Casimir bounds for Fe₁₁ as an 11-site fragment of the honeycomb lattice

All 11 sites are Fe³⁺ (s = 5/2). H = Σ J Sᵢ·Sⱼ over 10 bonds (model values, cm⁻¹):
J = 50 on 1–4, 2–5, 3–4, 4–6, 5–8, 6–7, 7–9, 8–10, 9–10, 10–11
Bound E₀, the lowest of its 3.6×10⁸ energies, by splitting H into solvable pieces.

Bounds are rounded outwards (lower ones down, upper ones up). Gaps, the slack and its shares come from the printed numbers.

If H is a sum of pieces, E₀ is at least the sum of their lowest eigenvalues. S(A) sums the spins on the sites A, so S(A)² = Σ s(s+1) + 2Σ Sᵢ·Sⱼ. Two such spins of sizes a and b, coupled to c (written a ⊗ b → c), have S(A)·S(B) = [c(c+1) − a(a+1) − b(b+1)]/2. Images are under (1 3).

Minimizing each bond, E₀ ≥ −10×50×(5/2)×(5/2 + 1) = −4375. That would need S₄·S(1,3,6) = −3×8.75 = −26.25, below its minimum −21.25.

A star is a site with some of its neighbours. A linear program shares the couplings among stars:
  50 S₄·S(1,3,6) ≥ −50×(5/2)×(15/2 + 1) = −1062.5
  50 S₁₀·S(8,9,11) ≥ −50×(5/2)×(15/2 + 1) = −1062.5
  50 S₅·S(2,8) ≥ −50×(5/2)×(5 + 1) = −750
  50 S₇·S(6,9) ≥ −50×(5/2)×(5 + 1) = −750
So E₀ ≥ −1062.5 − 1062.5 − 750 − 750 = −3625.

Any state's mean energy bounds E₀ from above. A collinear state with 4, 5, 7, 10 down satisfies every bond and gives −10×312.5 = −3125. In a coupled state Sᵢ acts as gᵢS(A) (projection theorem), with g = 1 at first. Joining A to B adds the energy K times the product S(A)·S(B), where K = Σ J gᵢgⱼ over the bonds between them:
  Align S(1,3,6) to 15/2: g = 1/3.
  Align S(2,8) to 5: g = 1/2.
  Align S(9,11) to 5: g = 1/2.
  S(1,3,6) with S₄, 15/2 ⊗ 5/2 → 5: product (30 − 63.75 − 8.75)/2 = −21.25, K = 3×50×(1/3) = 50, energy −1062.5; g scales by (63.75 − 21.25)/30 = 17/12 and −5/12.
  S(2,8) with S₅, 5 ⊗ 5/2 → 5/2: product (8.75 − 30 − 8.75)/2 = −15, K = 2×50×(1/2) = 50, energy −750; g scales by (30 − 15)/8.75 = 12/7 and −5/7.
  S(2,5,8) with S(9,11), 5/2 ⊗ 5 → 15/2: product (63.75 − 8.75 − 30)/2 = 12.5, K = 0, energy 0; g scales by (8.75 + 12.5)/63.75 = 1/3 and 2/3.
  S(2,5,8,9,11) with S₁₀, 15/2 ⊗ 5/2 → 5: product (30 − 63.75 − 8.75)/2 = −21.25, K = 50×(2/7) + 2×50×(1/3) = 1000/21, energy −21250/21; g scales by (63.75 − 21.25)/30 = 17/12 and −5/12.
  S(1,3,4,6) with S(2,5,8,9,10,11), 5 ⊗ 5 → 10: product (110 − 30 − 30)/2 = 25, K = 0, energy 0; g scales by 1/2 and 1/2.
  S(1…6,8,9,10,11) with S₇, 10 ⊗ 5/2 → 15/2: product (63.75 − 110 − 8.75)/2 = −27.5, K = 2×50×(17/72) = 425/18, energy −23375/36.
So E₀ ≤ −1062.5 − 750 − 21250/21 − 23375/36 < −3473.7, with S = 15/2.

method | certified E₀ | relative gap to −3553.0
10 bonds | ≥ −4375.0 | 23%
+ 13 stars | ≥ −3625.0 | 2.0%
+ mixtures of S(A)², S(B)², S(A)·S(B) on pairs, ≤ 6 connected sites, stars or bicliques (0.7 s) | ≥ −3625.0 | 2.0%
SDP, ⟨O†O⟩ ≥ 0 for O linear in the spins (46 moments, <0.1 s) | ≥ −4375.1 | 23%
SDP, O quadratic (1172 moments, 1 s) | ≥ −3559.0 | 0.17%
collinear | ≤ −3125.0 | 12%
coupled | ≤ −3473.7 | 2.2%
matrix-product state (80 multiplets kept, S = 15/2, 2 s) | ≤ −3553.0 | 0

Uncertified ⟨Sᵢ·Sⱼ⟩, averaged over images, in the matrix-product state (coupled state in brackets): −7.16 (−7.08) on 1–4, −7.68 (−7.50) on 2–5, −6.71 (−7.08) on 4–6, −7.10 (−7.50) on 5–8, −7.25 (−6.49) on 6–7, −7.24 (−6.49) on 7–9, −6.78 (−6.07) on 8–10, −6.75 (−7.08) on 9–10, −7.24 (−7.08) on 10–11. The last split's slack, −3553 + 3625 = 72, divides among its pieces by how far their means in that state (from unrounded correlations) exceed their minima:
piece | mean | minimum | share with images
50 S₇·S(6,9) | −724.8 | −750 | 35%
50 S₁₀·S(8,9,11) | −1038.4 | −1062.5 | 33%
50 S₄·S(1,3,6) | −1051 | −1062.5 | 16%
50 S₅·S(2,8) | −738.8 | −750 | 16%